Weighted clusters for the spin-1/2 J–Q model on the plaquette square lattice, J = (1, 0.2), Q = 0.5

Spins 1/2 sit on the infinite plaquette square lattice. Its 2D cell has four sites (A1 to A4), and A2(0,−1) is A2 shifted by (0,−1) cells. Each cell's eight bonds form two symmetry classes:
class 1, J₁ = 1: A1–A2, A1–A4, A2–A3, A3–A4 (making squares)
class 2, J₂ = 0.2: A1–A2(0,−1), A1–A4(−1,0), A2–A3(−1,0), A3–A4(0,1) (making squares)
H = Σ J Sᵢ·Sⱼ − Q Σ R counts each bond once, with Q = 0.5 and ħ = 1. Each cell has a term R on the ring A1–A2(0,−1)–A3(−1,−1)–A4(−1,0). On a ring 1–2–3–4, R = Π₁₂Π₃₄ + Π₁₄Π₂₃, with the singlet projector Πᵢⱼ = 1/4 − Sᵢ·Sⱼ. Bound the ground-state energy per site, e.

Bounds are rounded outwards (lower ones down, upper ones up). Unless stated otherwise, gaps and percentages come from the printed numbers.

Let c₁, c₂ be the means of ⟨S·S⟩ over each class and r that of ⟨R⟩ over the rings. Then e = c₁ + 0.2 c₂ − 0.125 r. One bond has S·S = −3/4, 1/4 at total spin 0, 1, with levels −0.75, 0.25 in class 1; −0.15, 0.05 in class 2. R lies between 0 and 3/2. Term by term, e ≥ −(5/4) × 0.75 − 0.15 = −1.0875.

Any state bounds e from above. These repeat a unit along the given cell vectors, perhaps with commuting or disjoint gates on top, so that interval arithmetic can evaluate them on the infinite lattice.
optimized unit | repeated by | e ≤
four unentangled spins | (1,0) (0,1) | −0.3625 + 10⁻⁶
one 16-site cluster | (2,0) (0,2) | −0.5245
one 16-site cluster joined by three 4-site gates | (2,0) (1,−2) | −0.5252

For Anderson's cluster bound, spread one cell's total couplings, 4 for c₁, 0.8 for c₂ and −0.5 for r, over the matching terms in a cluster, to make an operator W. Averaged over its symmetry copies, ⟨W⟩ = 4e in the ground state, so e ≥ λ/4 for its lowest eigenvalue λ. The weights can be tuned, and other terms added with weights that cancel over equivalent places, since neither changes that average. These are six of 45 clusters tried with tuned weights, each the best trade-off of bound and simplicity in its size range, except IV, picked as a weaker contrast:
I, A1 with its four neighbours and two further sites: A1, A2(0,−1), A4(−1,0), A3(−1,−1), A2, A4, A3
II, A1 with its four neighbours and four further sites: A1, A2(0,−1), A4(−1,0), A3(−1,−1), A2, A4, A3, A2(1,0), A4(0,1)
III, A1 with its four neighbours and six further sites: A1, A2(0,−1), A4(−1,0), A3(−1,−1), A2, A4, A3, A3(−1,0), A3(0,−1), A1(−1,0), A1(0,−1)
IV, a class-2 square with its eight neighbours: A1, A2(0,−1), A3(−1,−1), A4(−1,0), A2, A4, A1(−1,0), A1(0,−1), A3(−1,0), A3(0,−1), A2(−1,−1), A4(−1,−1)
V, A1 with its four neighbours and eight further sites: A1, A2(0,−1), A4(−1,0), A3(−1,−1), A2, A4, A3, A3(−1,0), A3(0,−1), A1(−1,0), A1(0,−1), A1(1,0), A1(0,1)
VI, a square with its eight neighbours and four further sites: A1, A2, A3(−1,0), A4(−1,0), A1(0,1), A2(0,−1), A3(−1,−1), A4(−1,1), A3, A4, A1(−1,0), A2(−1,0), A3(0,−1), A4(0,1), A1(−1,1), A2(−1,−1)

The table has certified lower bounds on e, with the number of free weights in brackets. The gap is from a row's best bound to the best trial state's energy, relative to 0.5096, that state's depth below the infinite-temperature energy −0.015625.
cluster | sites | bonds by class | equal weights | tuned weights | added pair terms | added four-site terms | gap | seconds
I | 7 | 4+4 | −0.6495 | −0.5758 (2) | −0.5680 (4) | none free | 8.4% | <0.1
II | 9 | 4+6 | −0.6294 | −0.5687 (3) | −0.5552 (9) | −0.5549 (57) | 5.8% | 0.3
III | 11 | 8+6 | −0.5736 | −0.5613 (5) | −0.5540 (18) | not run | 5.7% | 0.5
IV | 12 | 8+8 | −0.5797 | −0.5676 (1) | none free | none free | 8.3% | 0.5
V | 13 | 8+8 | −0.5674 | −0.5559 (6) | −0.5477 (26) | not run | 4.4% | 3
VI | 16 | 12+12 | −0.6234 | −0.5539 (6) | −0.5501 (17) | not run | 4.9% | 27
On V, tuned weights close 27% of the gap from −0.5674 and added pair terms 19%. The 11 sites of III beat the 12 of IV by 0.0136.

Number the sites of V from 1 to 13. Each row's terms share its weight evenly.
for | terms | equal weight | mean in a ground state of that W | tuned weight
c₁ | 1–5, 1–6 | 1 | −0.422 | 2.2
c₁ | 2–9, 3–8 | 1 | −0.430 | 0.5
c₁ | 2–11, 3–10 | 1 | −0.429 | 0.5
c₁ | 5–7, 6–7 | 1 | −0.484 | 0.8
c₂ | 1–2, 1–3 | 0.2 | −0.220 | 0.5
c₂ | 2–4, 3–4 | 0.2 | −0.305 | −0.4
c₂ | 5–8, 6–9 | 0.2 | −0.192 | 0.3
c₂ | 5–13, 6–12 | 0.2 | −0.167 | 0.4
r | 1–2–4–3 | −0.5 | 0.653 | −0.5
Equal weights let c₁ be −0.484 on 5–7 but −0.422 on the equivalent 1–5. Tuning gives these two terms the weights 0.40 and 1.1, and both means become −0.446 in a mixture of the tuned W's lowest states. For total Sᶻ = 1/2, 3/2, 5/2, 7/2, 9/2, W's lowest levels are −2.2235, −2.2235, −2.2235, −1.8337, −1.4120, and no other sector goes below the least of them. With these rounded weights, interval Cholesky factorization proves W ≥ −2.2236, so e ≥ −0.5559.

That optimum still tells apart operators that the lattice makes equivalent. Added terms equalize the sets (a), (b) and (c) in turn, each the best of up to four tried, using nine of the 20 further free weights.
set | added terms | mean just before its turn | weight
(a) | S·S on 1–10, 1–11 | 0.132 | −0.213
(a) | S·S on 1–12, 1–13 | 0.135 | −0.193
(a) | S·S on 2–5, 3–6 | 0.146 | 0.037
(a) | S·S on 4–8, 4–9 | 0.206 | 0.079
(a) | S·S on 7–8, 7–9 | 0.173 | 0.29
(b) | S·S on 1–4 | 0.112 | −0.117
(b) | S·S on 2–3 | 0.119 | 0.02
(b) | S·S on 8–13, 9–12 | 0.194 | 0.097
(c) | S·S on 1–8, 1–9 | 0.140 | −0.292
(c) | S·S on 2–6, 3–5 | 0.146 | −0.012
(c) | S·S on 4–10, 4–11 | 0.168 | 0.068
(c) | S·S on 7–12, 7–13 | 0.169 | 0.236
The nine earlier weights are now 2.581, 0.395, 0.411, 0.613, 0.369, −0.326, 0.348, 0.409, −0.5. With this rounding, W ≥ −2.1960, so e ≥ −0.5490, a gain of 0.0069. With unrounded weights, the three steps bring 62.5%, 16.0% and 21.5% of the gain. The table's −0.5477 comes from a separate certificate, with all 26 free weights tuned to seven decimals.

The best lower bound is the table's entry for V with added pair terms, whose certificate isn't printed. So −0.5477 ≤ e ≤ −0.5252, which is 0.1627 to 0.1852 below the unentangled state's −0.3625. Diagonalizing 20 sites with periods (2,−1) (1,2) gives an uncertified −0.5415.
uncertified mean | optimum of cluster V | best trial state | difference × coefficient in e
c₁ | −0.4508 | −0.4686 | −0.0178
c₂ | −0.1857 | −0.1059 | 0.0160
r | 0.4780 | 0.2836 | 0.0243
The last column adds up to 0.0225, which is cluster V's gap.

Retuning cluster V, without added terms, at other values of Q gives these bounds, beside its uncertified means:
Q | e ≥ | c₁ | c₂ | r
−0.1 | −0.5032 | −0.49 | −0.07 | 0.19
0.1 | −0.5150 | −0.49 | −0.11 | 0.29
0.3 | −0.5322 | −0.47 | −0.16 | 0.41
0.7 | −0.5867 | −0.41 | −0.26 | 0.69
0.9 | −0.6248 | −0.37 | −0.31 | 0.83
1.3 | −0.7207 | −0.29 | −0.39 | 1.07
Used as a trial state at another Q, the original ground state has energy e + (−0.25 r)(Q − 0.5), which can't be below that row's bound. Since e ≤ −0.5252, Q = 1.3 gives r ≤ (−0.7207 + 0.5252)/(−0.2) ≤ 0.978 and Q = −0.1 gives r ≥ (−0.5032 + 0.5252)/0.15 ≥ 0.146.